Ground state of a quantum tree with six Dirichlet ends

The wires are AB, BC, BE, FG, HJ, KL, LO of length 1; CD, CF, EH, HI, IK, KN, LM, DO, DO, EO, FO, IO of length 2. On each, the Hamiltonian is −d²/dx². At an end marked O, ψ = 0. At the vertices A to N, ψ is continuous and its outgoing slopes add up to zero. Bound the lowest level λ₁.

Bounds are rounded outwards (lower ones down, upper ones up), and the tabulated energies are rounded up. Gaps come from the printed bounds.

The total length is 31, and cutting AB, FG, HJ, KN or LM would isolate a part from O, so rearrangement onto an interval with one free end gives λ₁ ≥ π²/3844 ≥ 0.00256.

The torsion function w solves −w″ = 1. Its vertex values, named after the vertices, obey Σ(own − neighbour's)/ℓ = Σℓ/2, summed over a vertex's wires, of lengths ℓ:

2A − 2B = 1
−2A + 6B − 2C − 2E = 3
−2B + 4C − D − F = 5
−C + 3D = 6
−2B + 4E − H = 5
−C + 4F − 2G = 5
−2F + 2G = 1
−E + 4H − I − 2J = 5
−H + 3I − K = 6
−2H + 2J = 1
−I + 4K − 2L − N = 5
−2K + 5L − M = 4
−L + M = 2
−K + N = 2

So (A, B, C, D, E, F, G, H, I, J, K, L, M, N) = (4593, 4394, 4032, 2140, 3960, 3210, 3409, 5062, 3776, 5261, 3878, 2536, 3332, 4674)/398.

wire | ℓ | w, with x from the first end | maximum | ∫w | ∫w²
AB | 1 | 4593/398 − x²/2 | 11.54 at A | 11.37 | 129.4
BC | 1 | 2197/199 − 163x/398 − x²/2 | 11.04 at B | 10.67 | 113.9
BE | 1 | 2197/199 − 235x/398 − x²/2 | 11.04 at B | 10.58 | 112.0
CD | 2 | 2016/199 − 274x/199 − x²/2 | 10.13 at C | 16.17 | 134.6
CF | 2 | 2016/199 − 13x/398 − x²/2 | 10.13 at C | 18.86 | 178.7
EH | 2 | 1980/199 + 949x/398 − x²/2 | 12.72 at H | 23.34 | 273.6
FG | 1 | 1605/199 + x − x²/2 | 8.565 at G | 8.40 | 70.6
HI | 2 | 2531/199 − 245x/398 − x²/2 | 12.72 at H | 22.87 | 263.4
HJ | 1 | 2531/199 + x − x²/2 | 13.2186 at J | 13.05 | 170.4
IK | 2 | 1888/199 + 449x/398 − x²/2 | 10.12 at x = 449/398 | 19.90 | 198.0
KL | 1 | 1939/199 − 1143x/398 − x²/2 | 9.744 at K | 8.14 | 67.2
KN | 2 | 1939/199 + 2x − x²/2 | 11.74 at N | 22.15 | 246.1
LM | 2 | 1268/199 + 2x − x²/2 | 8.372 at M | 15.41 | 119.5
DO | 2 | 1070/199 − 336x/199 − x²/2 | 5.377 at D | 6.04 | 23.1
DO | 2 | 1070/199 − 336x/199 − x²/2 | 5.377 at D | 6.04 | 23.1
EO | 2 | 1980/199 − 791x/199 − x²/2 | 9.950 at E | 10.62 | 72.9
FO | 2 | 1605/199 − 1207x/398 − x²/2 | 8.065 at F | 8.73 | 49.0
IO | 2 | 1888/199 − 745x/199 − x²/2 | 9.487 at I | 10.15 | 66.6
LO | 1 | 1268/199 − 2337x/398 − x²/2 | 6.372 at L | 3.27 | 14.1

For a positive function, the least value of −w″/w is a lower bound (Barta), so λ₁ ≥ 1/max w ≥ 0.07565. As a trial state, w gives λ₁ ≤ ∫w/∫w² ≈ 245.8/2326, at most 0.1057.

Grounding one more vertex (ψ = 0 there) gives a lowest level of at most λ₂. The new torsion function peaks at 11.26 for A, 295/27 for B, 213/19 for C, 12.54 for D, 21/2 for E, 12.27 for F, 329/26 for G, 46/5 for H, 9.840 for I, 10.09 for J, 389/36 for K, 11.92 for L, 12.73 for M and 12.03 for N. With H grounded it has A = 260/33, B = 487/66, C = 86/11, D = 152/33, E = 163/33, F = 76/11, G = 163/22, I = 22/5, J = 1/2, K = 36/5, L = 51/10, M = 71/10, N = 46/5 and peaks at N, so Barta gives λ₂ ≥ 0.108.

The energy of w is 245.8/2326 ≈ 0.1057, and its variance is 31/2326 − 0.1057² ≈ 0.00216. Temple's bound is 0.1057 − 0.00216/(0.108 − 0.1057), which leaves nothing. Each further step solves −v″ = w and replaces w by v. The table gives its energy and variance, and Temple's bound both with λ₂ ≥ 0.108 and with λ₂ ≥ 0.155, which an exact count of levels proves.

step | upper | variance | lower, with 0.108 | with 0.155 | smaller gap/upper | time so far
1 | 0.1057 | 0.00216 | no bound | 0.0618 | 42% | <1 ms
2 | 0.10307 | 5.62×10⁻⁵ | 0.0916 | 0.1019 | 1.1% | 3 ms
3 | 0.10278 | 8.93×10⁻⁶ | 0.10106 | 0.10260 | 0.18% | 6 ms
4 | 0.1027125 | 2.07×10⁻⁶ | 0.102321 | 0.102672 | 0.039% | 10 ms